Lehmann's and Ritz's bounds from two functions for a linear rotor in an axial field

A linear rotor has H = L² + V with V = −2 cos θ, in units of its rotational constant. E₀ < E₁ < … are its levels among functions of θ alone. Enclose E₀ and E₁ with 2 × 2 matrices.

Bounds, including those on roots, are rounded outwards (lower ones down, upper ones up). Percentage gaps come from the rounded numbers as printed.

Here ∇²ψ = ψ″ + ψ′ cot θ, with weight sin θ. With c = cos θ ∈ [−1, 1], V = −2c.

Without V, level n is n(n + 1). Since
  V + 2 = 2 − 2c = 2(1 − c) ≥ 0
min–max gives E₂ ≥ 6 − 2 = 4.

Put K = H − 4, and take χ₁ = 1 and χ₂ = c. Then Kχ₁ = −2c − 4 and Kχ₂ = −2c² − 2c. Averaging over the normalized measure, ⟨cⁿ⁺²⟩/⟨cⁿ⟩ = (n + 1)/(n + 3) and odd moments vanish, so ⟨c²⟩ = 1/3 and ⟨c⁴⟩ = 1/5. Then
  A₁₁ = (χ₁, Kχ₁) = ⟨−2c − 4⟩ = −4
  A₁₂ = (χ₁, Kχ₂) = ⟨−2c² − 2c⟩ = −2/3
  A₂₂ = (χ₂, Kχ₂) = ⟨−2c³ − 2c²⟩ = −2/3
  B₁₁ = (Kχ₁, Kχ₁) = ⟨4c² + 16c + 16⟩ = 4/3 + 16 = 52/3
  B₁₂ = (Kχ₁, Kχ₂) = ⟨4c³ + 12c² + 8c⟩ = 4
  B₂₂ = (Kχ₂, Kχ₂) = ⟨4c⁴ + 8c³ + 4c²⟩ = 4/5 + 4/3 = 32/15
and the overlaps are S = [[1, 0], [0, 1/3]]. A is negative definite, with determinant 20/9.

Write E = 4 − s. Ritz's det(A + sS) = 0 is 3s² − 18s + 20 = 0, with roots of at least 4.527 and 1.472. Lehmann's det(B + sA) = 0 is 25s² − 166s + 236 = 0, with roots of at most 4.578 and 2.063. The latter is Ritz's method for 1/K on the vectors Kχ, and gives lower bounds on E₀ and E₁, since K has no third negative level.

So −0.578 ≤ E₀ ≤ −0.527 and 1.937 ≤ E₁ ≤ 2.528, gaps of 1.8% and 21% of the numerical spacing. The uncertified numerical values are −0.5573 and 2.2872.